Lehmann's bounds on three ¹A₁ levels of Be₄¹⁴⁺ (regular tetrahedron, R = 0.8 bohr)

Two electrons move in the continuum around fixed nuclei: Be(1), Be(2), Be(3) and Be(4) form a regular tetrahedron of edge R, where R = 0.8. In atomic units Ĥ = h₁ + h₂ + 1/r₁₂, with h = −∇²/2 − 4/r_Be(1) − 4/r_Be(2) − 4/r_Be(3) − 4/r_Be(4). Energies omit the nuclear repulsion, 6·16/0.8 = 120. The point group is Td, with Be(1) at (0.28, 0.28, 0.28), Be(2) at (−0.28, −0.28, 0.28), Be(3) at (0.28, −0.28, −0.28) and Be(4) at (−0.28, 0.28, −0.28). In the sector ¹A₁ (totally symmetric), the levels are E₀ ≤ E₁ ≤ …, with each multiplet counted once. Enclose the lowest few together.

Energy bounds are rounded outwards (lower ones and ρ down, upper ones up), and certified gaps are rounded up. Heights above E₀ and their percentages come from the printed bounds.

The states of h below −8.7 are counted by the eigenvalues above 1 of its Birman–Schwinger kernel. Expanding that in 1540 Sturmians, with a bound on the rest, shows that eigenvalue number 15 is at most 0.954, so there are only 14: 3×a₁ + 3×t₂ + e. Gaussian orbitals |i⟩ approximate those, and 2×a₁ + t₂ + e more, marked °, allow for correlation. Bounds on their residuals prove h ≥ Σ eᵢ|i⟩⟨i| − 8.7(1 − P), where P projects on all 21. These are the main ones used below, with their radius about the centre of charge and their e:

orbital | √⟨r²⟩ | e
1a₁ | 0.490 | −26.539
1t₂ | 0.599 | −21.193
2a₁ | 0.916 | −13.216
2t₂ | 0.808 | −13.179
3t₂ | 1.2 | −10.091
3a₁ | 1.1 | −9.102
4a₁° | 0.99 | −7.062

Without repulsion a configuration has its bare energy, the sum of its e. A state with an electron outside P is only known to lie above −26.539 − 8.7 = −35.239, a ceiling on every bound from these orbitals. Bazley's projection restores part of the repulsion: by Cauchy–Schwarz, 1/r₁₂ is at least the operator that is (Q r₁₂ Q)⁻¹ on a set Q of configurations and 0 elsewhere, so that replacement lowers every level.

Alone in Q, a configuration is lifted by 1/⟨r₁₂⟩, which is less than its true ⟨1/r₁₂⟩, while the others stay at their bare energies. The lowest few are:

sector | configuration | bare | ⟨r₁₂⟩ | bare + 1/⟨r₁₂⟩ | ⟨1/r₁₂⟩
¹A₁ | (1a₁)² | −26.539 − 26.539 = −53.078 | 0.6404 | −51.52 | 1.99
¹A₁ | (1t₂)² | −21.193 − 21.193 = −42.386 | 0.6381 | −40.82 | 2.41
¹A₁ | 1a₁ 2a₁ | −26.539 − 13.216 = −39.755 | 0.9385 | −38.69 | 1.53
¹A₁ | 1a₁ 3a₁ | −26.539 − 9.102 = −35.641 | 1.076 | −34.71 | 1.25
¹A₁ | 1t₂ 2t₂ | −21.193 − 13.179 = −34.372 | 0.9114 | −33.27 | 1.56
¹A₁ | 1a₁ 4a₁° | −26.539 − 7.062 = −33.601 | 0.9885 | −32.59 | 1.50
¹A₁ | 1t₂ 3t₂ | −21.193 − 10.091 = −31.284 | 1.107 | −30.38 | 1.33

That projection supplies a ρ ≤ Eₙ. Take the lowest n Ritz functions ψ of K correlated Gaussians, with upper bounds λ and residuals r = (Ĥ − λ)ψ. If their matrix of (Ĥ − x)(Ĥ − ρ) has k negative eigenvalues, then at least k levels lie between x and ρ, so Eₙ₋ₖ > x. That is Lehmann's bound. Even with half its kinetic energy, h is certified to stay above −36. So with T the electrons' kinetic energy and any s > 0, Ĥ + c ≥ (T + s)/2 for c = 72 + s/2. Dividing the product by Ĥ + c gives a weighted bound, in which (ρ + c)μ takes the place of ‖r‖² when x is near λ, for a certified μ ≥ 2⟨r|(T + s)⁻¹|r⟩. For comparison, "one by one" estimates the gap from applying that to single functions from the top down, each taking as its ρ the better of the result for the level above and Bazley's bound on it.

¹A₁ has 5·6/2 (a₁⊗a₁) + 4·5/2 (t₂⊗t₂) + 2·3/2 (e⊗e) = 28 configurations. With Q made from the lowest orbitals:

orbitals | size of Q | E₀ ≥ | E₁ ≥ | E₂ ≥ | E₃ ≥
1 | 1 | −51.517 | −42.386 | −39.755 | −35.641
4 | 2 | −51.397 | −40.653 | −39.755 | −35.641
5 | 4 | −51.342 | −40.638 | −38.605 | −35.641
8 | 6 | −51.336 | −40.558 | −38.601 | −35.641
14 | 13 | −51.313 | −40.485 | −38.542 | ceiling
18 | 21 | −51.277 | −40.422 | −38.436 | ceiling
21 | 28 | −51.267 | −40.358 | −38.422 | ceiling

Take n = 3, ρ = −35.24, s = 20 and c = 82. In brackets is each Ritz value's gap to its weighted lower bound, with both rounded outwards:

K | λ₀ | λ₁ | λ₂ | seconds
3 | −50.265 (6.414) | −38.738 (16.724) | −37.398 (16.296) | 0.7
6 | −50.947 (1.289) | −39.731 (5.785) | −37.979 (6.349) | 1.5
12 | −51.114 (0.347) | −39.963 (2.021) | −38.226 (2.073) | 4.1
24 | −51.160 (0.050) | −40.051 (0.341) | −38.289 (0.394) | 12
48 | −51.1669 (0.0068) | −40.065 (0.038) | −38.301 (0.057) | 37
96 | −51.16772 (0.00079) | −40.0672 (0.0042) | −38.3031 (0.0065) | 140

At K = 96, the certified gaps compare with the estimates from the matrix's diagonal alone:

level | ‖r‖²/(ρ − λ) | unweighted gap | μ(ρ + c)/(ρ − λ) | weighted gap | one by one
E₀ | 5.73/15.92772 ≈ 0.36 | 0.37 | 0.000266·46.76/15.92772 ≈ 0.00078 | 0.00079 | 0.0010
E₁ | 8.69/4.8272 ≈ 1.8 | 1.9 | 0.000430·46.76/4.8272 ≈ 0.0042 | 0.0042 | 0.011
E₂ | 6.22/3.0631 ≈ 2.0 | 2.1 | 0.000423·46.76/3.0631 ≈ 0.0065 | 0.0065 | 0.0065

level | leading configurations (uncertified) | best enclosure | height above E₀
E₀ | (1a₁)² 99% | [−51.16851, −51.16772] | —
E₁ | (1t₂)² 98% | [−40.0714, −40.0672] | [11.09632, 11.10131] (±0.022%)
E₂ | 1a₁ 2a₁ 98% | [−38.3096, −38.3031] | [12.85812, 12.86541] (±0.028%)